The shared triton in 6-hydroxy-1-formylfulvene

In 6-hydroxy-1-formylfulvene (SMILES O=CC1=CC=C/C1=C/O), let x be the part of the nuclei's displacement that changes sign when the triton moves from one O to the other, and y the accompanying part that does not, in mass-weighted units of 0.445 and 0.391 √u Å. In cm⁻¹, on the whole plane,

H = −85.2 ∂²/∂x² − 110 ∂²/∂y² + V(x) + 873(y − x²)², V = −838.1x² + 497x⁴.

The surface was fitted to MP2/def2-TZVP energies near the valley, for |x| ≤ 1 (rms error 10 cm⁻¹); the rounded numbers define H. With other modes frozen and an approximate barrier, its splittings can be far from the molecule's. Bound the lowest levels that are even and odd in x, E₀ and E₁, and δ = E₁ − E₀. All claims are about this model, not about experiment.

Bounds, including intermediate ones, derived ones and any figure marked "at least", are rounded outwards (lower ones down, upper ones up). Percentages and values of δ come from the printed numbers.

The valley y = x² has minima of −353.3 at x = ±0.918. At each x, the motion in y is an oscillator with ground energy √(110·873) ≥ 309.887. Replacing it by that number lowers H (Brattsev and Epstein's form of the Born–Oppenheimer bound). The remaining −85.2 d²/dx² + V has certified levels above −95.912 and 49.887, so E₀ and E₁ are at least 213.975 and 359.774.

The same oscillator state, f(x)exp(−a(y − x²)²/2) with a = √(873/110), gives Born and Huang's upper bounds. Its dependence on x adds 2·85.2·ax² ≤ 480.1x² to V, and the levels are at most 389.435 and 696.438. Holding the Gaussian at y = 0.29 instead turns V into 73.4193 − 1344.44x² + 1370x⁴, and gives 345.462 and 621.384.

For a convergent lower bound, set aside 0.2 of the spring as a fixed oscillator:

873(y − x²)² = 174.6(y − 0.29)² + 698.4S² − (174.6/0.8)(x² − 0.29)², S = y − 0.29 − (x² − 0.29)/0.8.

V plus the negative term is about −8146.705 + 2298.99x² + 278.75(x² − 5.4)². So H is two oscillators, with quanta 885.15 and 277.17, plus squares. Bazley and Fox's S² ≥ SPS, with P the projector on products of N states in x, of one parity, and L in y, and the like for the other square, leaves a finite matrix. The upper ends are Ritz values in (N + 1) × (L + 1) states. Past 8 × 6, each row is the tightest on E₀ of three sizes tried.

N × L | E₀ | E₁ | δ | time
3 × 2 | [−1943, 322] | [−937, 518] | [−1259, 2461] | 20 ms
4 × 3 | [63, 313] | [436, 498] | [123, 435] | 20 ms
6 × 4 | [291, 305] | [474, 493] | [169, 202] | 30 ms
8 × 6 | [299.9, 301.7] | [487.5, 489.7] | [185.8, 189.8] | 40 ms
8 × 11 | [301.257, 301.275] | [489.198, 489.211] | [187.923, 187.954] | 60 ms
11 × 15 | [301.27039, 301.27068] | [489.20770, 489.20784] | [187.93702, 187.93745] | 200 ms

This passes the adiabatic lower bound at 6 × 4. Relative to the zero-point energy 655, that bound is off by 13%, Born and Huang's by 13% and the fixed Gaussian's by 6.7%. For this model of 6-hydroxy-1-formylfulvene with a triton, the best bounds above give 187.93702 ≤ δ ≤ 187.93745. Differences of one-sided bounds are not bounds: the valley alone gives δ ≈ 145.799 (too low), Born and Huang's state gives δ ≈ 307.003 (too high) and the fixed Gaussian gives δ ≈ 275.922 (too high). E₀ lies below the saddle's energy plus the zero-point energy in y, by at least 8.6.

Gaps and ratios use the printed bounds unless stated. Intermediate decimals and uncertified values are each rounded from full precision.